Anticommutation bounds for the Γ model on a 9-site fragment of the face-centred cubic lattice

With Pauli matrices X, Y, Z on 9 sites, H is the sum of
YᵢZⱼ + ZᵢYⱼ on i–j = 2–3, 4–7, 5–8, 6–9
XᵢZⱼ + ZᵢXⱼ on i–j = 1–2, 3–4, 5–9, 6–7
XᵢYⱼ + YᵢXⱼ on i–j = 1–3, 4–6, 8–9
Bound its lowest eigenvalue E₀.

Bounds, including those on the stars' eigenvalues, are rounded outwards (lower ones down, upper ones up). Percentages come from the printed bounds.

The 22 terms alone give E₀ ≥ −22×1 = −22. If strings P anticommute in pairs, (Σ cP)² = Σ c². Split H into such groups, and add up their minima:
  Y₂Z₃ + Z₁X₂ + X₁Y₃ ≥ −√3
  Z₂Y₃ + Z₃X₄ + Y₁X₃ ≥ −√3
  Y₄Z₇ + X₃Z₄ + X₄Y₆ ≥ −√3
  Z₄Y₇ + Z₆X₇ + Y₄X₆ ≥ −√3
  Y₅Z₈ + X₅Z₉ + Y₈X₉ ≥ −√3
  Z₅Y₈ ≥ −1
  Y₆Z₉ + Z₅X₉ + X₈Y₉ ≥ −√3
  Z₆Y₉ + X₆Z₇ ≥ −√2
  X₁Z₂ ≥ −1
So E₀ ≥ −6×√3 − 2×1 − √2 ≥ −13.807.

Halving some terms between two groups does better:
  0.5Y₂Z₃ + X₁Z₂ + 0.5Y₁X₃ ≥ −√1.5
  0.5Y₂Z₃ + Z₁X₂ + X₁Y₃ ≥ −1.5
  Z₂Y₃ + Z₃X₄ + 0.5Y₁X₃ ≥ −1.5
  Y₄Z₇ + X₃Z₄ + 0.5X₄Y₆ ≥ −1.5
  Z₄Y₇ + X₆Z₇ + 0.5X₄Y₆ ≥ −1.5
  Y₅Z₈ + Z₅X₉ + 0.5X₈Y₉ ≥ −1.5
  Z₅Y₈ + 0.5X₅Z₉ + 0.5X₈Y₉ ≥ −√1.5
  Y₆Z₉ + Z₆X₇ + Y₄X₆ ≥ −√3
  Z₆Y₉ + 0.5X₅Z₉ + Y₈X₉ ≥ −1.5
So E₀ ≥ −2×√1.5 − 6×1.5 − √3 ≥ −13.182.

Or split H into stars, each with half of each of one site's bonds. Their lowest eigenvalues are at least −1.367 for {1,2,5,7,8} and −1.708 for {3,4,6,9}, so E₀ ≥ −13.667.

From above, take a stabilizer state with Y₄Z₇ = Z₄Y₇ = Y₅Z₈ = Z₅Y₈ = Y₆Z₉ = Z₆Y₉ = X₁Y₃ = Y₁X₃ = −1. The other 14 terms average 0, as each anticommutes with one of these (Y₂Z₃ with X₁Y₃, Z₂Y₃ with Y₁X₃, X₁Z₂ with Y₁X₃, Z₁X₂ with X₁Y₃, X₃Z₄ with Y₄Z₇, Z₃X₄ with Y₄Z₇, X₅Z₉ with Y₅Z₈, Z₅X₉ with Y₅Z₈, …). So E₀ ≤ −8×1 = −8.

Diagonalization certifies −10.28166 ≤ E₀ ≤ −10.28165. Relative to that upper bound, the groups are 28% off, the stars 33% and the stabilizer state 22%. A moment bound minimizes ⟨H⟩ requiring only ⟨O†O⟩ ≥ 0, for O in the span of 1 and:
  the 27 single Paulis (180 moments after symmetry): E₀ ≥ −17.501, 70% off
  the 22 terms, knowing only which anticommute (Lovász): E₀ ≥ −13.148, 28% off
  the terms, with their true products (193 moments): E₀ ≥ −11.204, 9.0% off
  + all strings on a site or bond (1738 moments, 2 s): E₀ ≥ −10.580, 2.9% off
  + products of touching terms (2741 moments, 6 s): E₀ ≥ −10.383, 0.99% off

Uncertified means of each type of term:
term | Lovász | last relaxation | a ground state
YZ | −0.581 | −0.554 | −0.552
ZY | −0.693 | −0.529 | −0.534
XZ | −0.636 | −0.542 | −0.548
ZX | −0.637 | −0.541 | −0.538
XY | −0.472 | −0.333 | −0.308
YX | −0.514 | −0.239 | −0.221